Sharing out the kinetic energy in H₇⁶⁺ as a piece of the simple cubic lattice

Nuclei 1–7, each of charge 1, are fixed at (0,0,0), (0,0,1), (1,0,0), (1,0,1), (1,1,1), (2,1,0) and (2,1,1), in units of 0.6. An electron in ℝ³, at distances r₁, …, r₇ from them, has H = −½Δ − 1/r₁ − … − 1/r₇ in atomic units. How well do fragments of fewer than 7 nuclei bound its ground energy E from below?

Bounds are rounded outwards (lower ones down, upper ones up). Gaps, and the percentages of them closed, come from the printed bounds.

The point group is C₁, and no two sites are equivalent. The distances are
site | to 1 | to 2 | to 3 | to 4 | to 5 | to 6 | to 7
1 | 0 | 0.6 | 0.6 | 0.849 | 1.04 | 1.34 | 1.47
2 | 0.6 | 0 | 0.849 | 0.6 | 0.849 | 1.47 | 1.34
3 | 0.6 | 0.849 | 0 | 0.6 | 0.849 | 0.849 | 1.04
4 | 0.849 | 0.6 | 0.6 | 0 | 0.6 | 1.04 | 0.849
5 | 1.04 | 0.849 | 0.849 | 0.6 | 0 | 0.849 | 0.6
6 | 1.34 | 1.47 | 0.849 | 1.04 | 0.849 | 0 | 0.6
7 | 1.47 | 1.34 | 1.04 | 0.849 | 0.6 | 0.6 | 0

If H is an average of Hamiltonians with charges on fewer sites, E is at least the average of their ground energies, since H's ground state is a trial state for each of these fragments. Single atoms do best with charge 7 each and the weights 1/7, 1/7, 1/7, 1/7, 1/7, 1/7 and 1/7, which gives E ≥ −24.5. For more sites, a search with linear programs picks weights, and charges in steps of 0.5. Beyond pairs it skips some sets of sites, favouring the most spread out. Pairs are certified in spheroidal coordinates, larger fragments by Birman–Schwinger.

With nearest-neighbour pairs:
−½Δ − 3/r₁ − 4/r₂ (sites 0.6 apart) ≥ −13.57, weight 1/4
−½Δ − 3/r₁ − 4/r₃ (sites 0.6 apart) ≥ −13.57, weight 1/12
−½Δ − 4/r₃ − 3/r₄ (sites 0.6 apart) ≥ −13.57, weight 1/6
−½Δ − 3/r₄ − 4/r₅ (sites 0.6 apart) ≥ −13.57, weight 1/6
−½Δ − 4/r₅ − 3/r₇ (sites 0.6 apart) ≥ −13.57, weight 1/12
−½Δ − 4/r₆ − 3/r₇ (sites 0.6 apart) ≥ −13.57, weight 1/4
The charges add up: (1/4)(3) + (1/12)(3) = 1 on {1}; (1/4)(4) = 1 on {2}; (1/12)(4) + (1/6)(4) = 1 on {3}; (1/6)(3) + (1/6)(3) = 1 on {4}; (1/6)(4) + (1/12)(4) = 1 on {5}; (1/4)(4) = 1 on {6}; (1/12)(3) + (1/4)(3) = 1 on {7}. So E ≥ −(1/4)(13.57) − (1/12)(13.57) − (1/6)(13.57) − (1/6)(13.57) − (1/12)(13.57) − (1/4)(13.57) ≥ −13.57.

With all pairs:
−½Δ − 3.5/r₁ − 3.5/r₄ (sites 0.849 apart) ≥ −11.22, weight 1/7
−½Δ − 3.5/r₁ − 3.5/r₇ (sites 1.47 apart) ≥ −8.78, weight 1/7
−½Δ − 3.5/r₂ − 3.5/r₆ (sites 1.47 apart) ≥ −8.78, weight 1/7
−½Δ − 3.5/r₂ − 3.5/r₇ (sites 1.34 apart) ≥ −9.11, weight 1/7
−½Δ − 3.5/r₃ − 3.5/r₅ (sites 0.849 apart) ≥ −11.22, weight 2/7
−½Δ − 3.5/r₄ − 3.5/r₆ (sites 1.04 apart) ≥ −10.19, weight 1/7
The charges add up: (1/7)(3.5) + (1/7)(3.5) = 1 on {1}; (1/7)(3.5) + (1/7)(3.5) = 1 on {2}; (2/7)(3.5) = 1 on {3}; (1/7)(3.5) + (1/7)(3.5) = 1 on {4}; (2/7)(3.5) = 1 on {5}; (1/7)(3.5) + (1/7)(3.5) = 1 on {6}; (1/7)(3.5) + (1/7)(3.5) = 1 on {7}. So E ≥ −(1/7)(11.22) − (1/7)(8.78) − (1/7)(8.78) − (1/7)(9.11) − (2/7)(11.22) − (1/7)(10.19) ≥ −10.08.

With triples:
−½Δ − 2/r₁ − 2.5/r₄ − 2.5/r₆ (sites 0.849, 1.34, 1.04 apart) ≥ −8.36, weight 3/13
−½Δ − 2/r₁ − 2/r₄ − 2/r₇ (sites 0.849, 1.47, 0.849 apart) ≥ −6.87, weight 25/182
−½Δ − 2.5/r₁ − 2.5/r₄ − 2.5/r₇ ≥ −9.39, weight 27/455
−½Δ − 2.5/r₁ − 2.5/r₅ − 1.5/r₆ (sites 1.04, 1.34, 0.849 apart) ≥ −7.72, weight 3/65
−½Δ − 2.5/r₂ − 2.5/r₃ − 2.5/r₇ (sites 0.849, 1.34, 1.04 apart) ≥ −9.13, weight 12/65
−½Δ − 2.5/r₂ − 2.5/r₃ − 3/r₇ ≥ −9.82, weight 1/26
−½Δ − 2.5/r₂ − 2.5/r₅ − 2/r₆ (sites 0.849, 1.47, 0.849 apart) ≥ −8.75, weight 23/130
−½Δ − 3.5/r₃ − 3.5/r₅ (sites 0.849 apart) ≥ −11.22, weight 23/182
The charges add up: (3/13)(2) + (25/182)(2) + (27/455)(2.5) + (3/65)(2.5) = 1 on {1}; (12/65)(2.5) + (1/26)(2.5) + (23/130)(2.5) = 1 on {2}; (12/65)(2.5) + (1/26)(2.5) + (23/182)(3.5) = 1 on {3}; (3/13)(2.5) + (25/182)(2) + (27/455)(2.5) = 1 on {4}; (3/65)(2.5) + (23/130)(2.5) + (23/182)(3.5) = 1 on {5}; (3/13)(2.5) + (3/65)(1.5) + (23/130)(2) = 1 on {6}; (25/182)(2) + (27/455)(2.5) + (12/65)(2.5) + (1/26)(3) = 1 on {7}. So E ≥ −(3/13)(8.36) − (25/182)(6.87) − (27/455)(9.39) − (3/65)(7.72) − (12/65)(9.13) − (1/26)(9.82) − (23/130)(8.75) − (23/182)(11.22) ≥ −8.82.

With quadruples:
−½Δ − 2/r₁ − 2/r₄ − 0.5/r₆ − 2/r₇ (sites 0.849, 1.34, 1.47, 1.04, 0.849, 0.6 apart) ≥ −7.45, weight 1/2
−½Δ − 2/r₂ − 2/r₃ − 2/r₅ − 1.5/r₆ (sites 0.849, 0.849, 1.47, 0.849, 0.849, 0.849 apart) ≥ −9.26, weight 1/2
The charges add up: (1/2)(2) = 1 on {1}; (1/2)(2) = 1 on {2}; (1/2)(2) = 1 on {3}; (1/2)(2) = 1 on {4}; (1/2)(2) = 1 on {5}; (1/2)(0.5) + (1/2)(1.5) = 1 on {6}; (1/2)(2) = 1 on {7}. So E ≥ −(1/2)(7.45) − (1/2)(9.26) ≥ −8.36.

All 7 nuclei together, with 7 Sturmian shells each, give −8.026 ≤ E ≤ −8.013 in 1.2 s. Gaps are measured from −8.013.
fragments | site sets tried | lower | gap/(−E) | previous gap closed | added time
atoms | 7 | −24.5 | 206% | – | –
nearest-neighbour pairs | 7 | −13.57 | 69% | 66% | 0.5 s
all pairs | 21 | −10.08 | 26% | 63% | 0.5 s
triples | 10 | −8.82 | 10% | 61% | 18 s
quadruples | 8 | −8.36 | 4.3% | 57% | 22 s

By weight, the chosen pairs are 1.12 apart, against 0.899 over all 21 pairs. Searching again without one pair takes −10.08 to −10.19 for {3,5}, −10.18 for {2,7}, −10.18 for {4,6}, −10.13 for {1,4}, −10.13 for {1,7} and −10.13 for {2,6}. The pair bound lets each fragment choose its own state, with these uncertified moments:
state | ⟨−½Δ⟩ | ⟨1/r⟩ at 1 | ⟨1/r⟩ at 2 | ⟨1/r⟩ at 3 | ⟨1/r⟩ at 4 | ⟨1/r⟩ at 5 | ⟨1/r⟩ at 6 | ⟨1/r⟩ at 7
{1,4}, charges 3.5, 3.5 | 5.84 | 2.44 | – | – | 2.44 | – | – | –
{1,7}, charges 3.5, 3.5 | 5.43 | 2.03 | – | – | – | – | – | 2.03
{2,6}, charges 3.5, 3.5 | 5.43 | – | 2.03 | – | – | – | 2.03 | –
{2,7}, charges 3.5, 3.5 | 5.37 | – | 2.07 | – | – | – | – | 2.07
{3,5}, charges 3.5, 3.5 | 5.84 | – | – | 2.44 | – | 2.44 | – | –
{4,6}, charges 3.5, 3.5 | 5.45 | – | – | – | 2.23 | – | 2.23 | –
all 7 | 2.6 | 1.35 | 1.44 | 1.71 | 1.88 | 1.70 | 1.20 | 1.30
On average they pay 5.60 of kinetic energy for 15.7 of attraction, where the real state pays 2.6 for 10.6.